Lowest level of an undecomino with repulsive, hard and free walls

· · · · A
· B C D E
F G H I ·
J K · · ·

In the union of these 11 unit squares, a particle has the energy ∫|∇ψ|² + ∮αψ², so that ∂ψ/∂n + αψ = 0 on the boundary. Here α = 0 (free, or Neumann) along the top of F and the left of B; α = ∞ (hard, ψ = 0) along the bottom of JK, the right of K and the right of AE; and α = 0.5 on every other wall. Bound the lowest eigenvalue λ, in the continuum. How does λ respond to a change of one wall?

Bounds are rounded outwards (lower ones down, upper ones up). Gaps come from the printed bounds.

Along a straight run of squares, the energy per unit probability is at least the lowest level of an interval with the same length and end coefficients.

direction | runs | length | α at the ends | level ≥
along x | A | 1 | 0.5, ∞ | 3.373
along x | BCDE | 4 | 0, ∞ | 0.154
along x | FGHI | 4 | 0.5, 0.5 | 0.185
along x | JK | 2 | 0.5, ∞ | 1.028
along y | AE, CH, DI | 2 | 0.5, 0.5 | 0.426
along y | BGK | 3 | 0.5, ∞ | 0.525
along y | FJ | 2 | 0, ∞ | 0.616

No square's two runs are cheaper than C's, so slicing gives λ ≥ 0.58.

From above, try a piecewise bilinear ψ with these corner values:

 ·  ·  ·  ·  1  0
 · 17 16 14  6  0
11 16 18 16 10  0
 8  9  0 13 10  ·
 0  0  0  ·  ·  ·

Summed over A to K, ∫|∇ψ|² = (136 + 12 + 48 + 352 + 424 + 220 + 1132 + 1068 + 144 + 436 + 324)/6 = 716 and ∫ψ² = (172 + 10104 + 9240 + 4936 + 784 + 4462 + 4696 + 5448 + 5472 + 868 + 324)/36 = 7751/6. The integral of ψ² is 3158/3 where α = 0.5. So λ ≤ 7454/7751 ≤ 0.9617.

Hersch's method gives each shared edge its own number p, and adds p∫ψ² over that edge to the energy on one side and −p∫ψ² on the other, which changes nothing in total. Each square then separates into intervals with these Robin coefficients at their ends (α at walls), and λ is at least the lowest square's level. The table gives each interval's two coefficients and its ground state, with rounded constants and coordinates measured within the square, and adds up the exact levels, each rounded down.

square | x ends: ground state | y ends: ground state | level ≥
A | (0.5, ∞): sin(1.84(1−x)) | (−1.56, 0.5): cosh(1.63(1−y) + 0.32) | 3.373 − 2.642 = 0.731
B | (0, 0.04): cos(0.199x) | (0.24, 0.5): cos(0.827y − 0.28) | 0.039 + 0.683 = 0.722
C | (−0.04, 0.28): cos(0.460x + 0.087) | (0.08, 0.5): cos(0.719y − 0.11) | 0.211 + 0.516 = 0.727
D | (−0.28, 1.27): sin(0.688(1−x) + 0.50) | (−0.14, 0.5): cos(0.508y + 0.27) | 0.473 + 0.258 = 0.731
E | (−1.27, ∞): sinh(0.925(1−x)) | (0.5, 1.56): cos(1.27y − 0.38) | −0.856 + 1.601 = 0.745
F | (0.5, −0.27): sin(0.297x + 0.54) | (0.81, 0): cos(0.795(1−y)) | 0.088 + 0.631 = 0.719
G | (0.27, −0.17): cos(0.229x − 0.87) | (1.63, −0.24): sin(0.820y + 0.47) | 0.052 + 0.672 = 0.724
H | (0.17, 0.23): cos(0.621x − 0.27) | (0.5, −0.08): cos(0.577y − 0.71) | 0.386 + 0.332 = 0.718
I | (−0.23, 0.5): cos(0.377x + 0.55) | (0.5, 0.14): cos(0.762y − 0.58) | 0.142 + 0.580 = 0.722
J | (0.5, −0.21): cos(0.411x − 0.88) | (∞, −0.81): sin(0.741y) | 0.168 + 0.548 = 0.716
K | (0.21, ∞): sin(1.69(1−x)) | (∞, −1.63): sinh(1.46y) | 2.870 − 2.146 = 0.724

Hence λ ≥ 0.716, set by J. Subdividing tightens this. Each row below uses the optimal p on its grid for the lower bound, and Rayleigh–Ritz with piecewise biquadratic functions for the upper one. Graded parts grow as 1:3:5:… from both ends.

parts per side | numbers p | functions | lower | upper | gap/upper | time
1 | 13 | 51 | 0.724 | 0.842 | 14% | 9 ms
2 equal | 70 | 191 | 0.744 | 0.823 | 9.6% | 20 ms
4 graded | 316 | 735 | 0.769 | 0.805 | 4.5% | 40 ms
8 graded | 1336 | 2879 | 0.782 | 0.799 | 2.1% | 0.2 s
16 graded | 5488 | 11391 | 0.7893 | 0.7958 | 0.82% | 0.7 s

With a single wall changed, the same two methods give these enclosures of λ, for seven of the twelve walls.

wall | α | lower | upper
left of B | 0 → ∞ | 1.066 | 1.080
top of F | 0 → ∞ | 0.939 | 0.958
bottom of JK | ∞ → 0 | 0.6812 | 0.6904
right of AE | ∞ → 0 | 0.6564 | 0.6618
right of K | ∞ → 0 | 0.6791 | 0.6793
top of A | 0.5 → 0 | 0.7868 | 0.7961
right of I | 0.5 → 0 | 0.7365 | 0.7454